A lower bound from overlapping impurity models for the cation of tetravinylethylene in the Hubbard model

The neutral parent is C₁₀H₁₂, with the SMILES C=CC(C=C)=C(C=C)C=C. Its 10 carbons, numbered in that order, have one π orbital each, and the nine bonds are 1–2–3–4–5, 6–7–8, 9–10, 3–6 and 6–9. The Hamiltonian is H = −t Σ hᵢⱼ + U Σ nᵢ↑nᵢ↓, where hᵢⱼ = Σσ (c†ᵢσ cⱼσ + h.c.) hops along a bond. Here t = 1 and U = 1.5, so energies are in units of t.

We bound E₀, the lowest energy of this finite lattice model with nine π electrons, by writing H as small impurity models plus free electrons.

Bounds are rounded outwards (lower ones down, upper ones up). Gaps and their percentages come from the printed numbers.

The Hückel levels are ±2.170, ±1.481, ±1 (twice) and ±0.311, so nine free electrons leave an open shell, with one in the orbital at −0.311. The best determinant found gives −8.642 and a Lanczos vector of spin 1/2 over 52,920 determinants gives E₀ ≤ −9.055. The difference, 0.413, serves as the correlation energy.

Let P be the spin-summed density matrix of free electrons at a temperature τ. For τ = 0.5, the best of seven tried for single atoms, the chemical potential is −0.25 and the occupations, each rounded from its full value, are 1.96, 1.84, 1.63 (×2), 1.06, 0.49, 0.15 (×2), 0.06 and 0.02. In P, atom i is tied to just one other orbital, its bath fᵢ ∝ Σ Pᵢⱼcⱼ over j ≠ i. Since 1.5n↑n↓ = 0.75(n − 1)² + 0.75(n − 1), we take from H, for each atom, the two-orbital piece 0.75(nᵢ − 1)² − vΣσ(c†ᵢσfᵢσ + h.c.) + a(nᵢ − 1) + b(Σσ f†ᵢσfᵢσ − 1), with fᵢ normalized. What remains has no interaction, and the lowest energies of all the parts add up to a lower bound, although the fᵢ overlap. A piece's lowest energy is taken over all electron numbers. Below, fᵢ is row i of 100P, rounded and without its smallest entries, for the first of the equivalent atoms; v, a and b are tuned; and the slack is the piece's mean in the symmetry-averaged trial state less its bound.

atoms | fᵢ ∝ | v | a | b | energy ≥ | slack
1, 5, 8, 10 | 65c₂ − 9c₄ − 8c₆ + 6c₃ − 3c₅ | 0.35 | 0.55 | 0.25 | −0.4411 | 0.058
2, 4, 7, 9 | 65c₁ + 49c₃ − 9c₅ − 6c₇ − 6c₉ + 3c₄ + 3c₆ | 0.63 | 0.38 | 0.26 | −0.9427 | 0.041
3, 6 | 49c₂ + 49c₄ + 45c₆ − 8c₈ − 8c₁₀ + 6c₁ + 6c₅ + 3c₇ + 3c₉ | 0.43 | 0.55 | 0.34 | −0.5778 | 0.084

The 10 pieces add up to at least −6.6908. H's one-body matrix less theirs has eigenvalues e = −1.885, −1.116, −0.781 (twice), −0.686, −0.684, −0.683 (twice), −0.485 and 0.246, and the remainder is Σ e(n − 1) over those orbitals, plus (U/2)(9 − 10) = −0.75. With 9 electrons Σ e(n − 1) is at least −2.274, so E₀ ≥ −0.75 − 2.274 − 6.6908 = −9.7148. The 10 pieces' slacks add up to 0.564, which is 85% of the 0.6598 between this and the upper bound.

With P unrounded, τ sets how far the baths reach. A piece can also be a bond with its baths (orthogonalized to it and each other), any one-body terms and tuned shares of U. Each bound is found and verified in about 0.07 s for atoms and 0.3 s for bonds, and gaps are shares of the correlation energy.

τ | neighbours' share of Σ Pᵢⱼ², i ≠ j | E₀ ≥ from 10 atoms | gap | E₀ ≥ from 9 bonds | gap
0.1 | 90% | −9.774 | 174% | −9.288 | 56%
0.2 | 91% | −9.756 | 170% | −9.272 | 53%
0.3 | 94% | −9.720 | 161% | −9.274 | 53%
0.5 | 97% | −9.698 | 156% | −9.296 | 58%
0.7 | 98% | −9.740 | 166% | −9.312 | 62%
1 | 99% | −9.822 | 186% | −9.340 | 69%
2 | 99.9% | −9.926 | 211% | −9.382 | 79%

At τ = 0.2, the 10 connected triples with their baths (up to six orbitals, 9.4 s) give E₀ ≥ −9.121, a gap of 16%. Without baths, the bounds and gaps are −11.614 (620%) for atoms, −10.402 (326%) for bonds, −9.642 (142%) for triples and −9.470 (100%) for connected sets of four. At best, −9.121 ≤ E₀ ≤ −9.055. At other U, the best of those temperatures give:

U | best determinant | E₀ ≤ | τ | E₀ ≥ from atoms | gap | τ | E₀ ≥ from bonds | gap
0.5 | −10.6159 | −10.6635 | 0.3 | −10.9218 | 543% | 0.2 | −10.7155 | 109%
1 | −9.624 | −9.812 | 0.3 | −10.260 | 238% | 0.2 | −9.938 | 67%
2 | −7.688 | −8.389 | 0.5 | −9.212 | 117% | 0.3 | −8.697 | 44%
4 | −5.062 | −6.468 | 1 | −7.880 | 100% | 1 | −6.976 | 36%
8 | −3.257 | −4.662 | 2 | −6.735 | 148% | 1 | −5.411 | 53%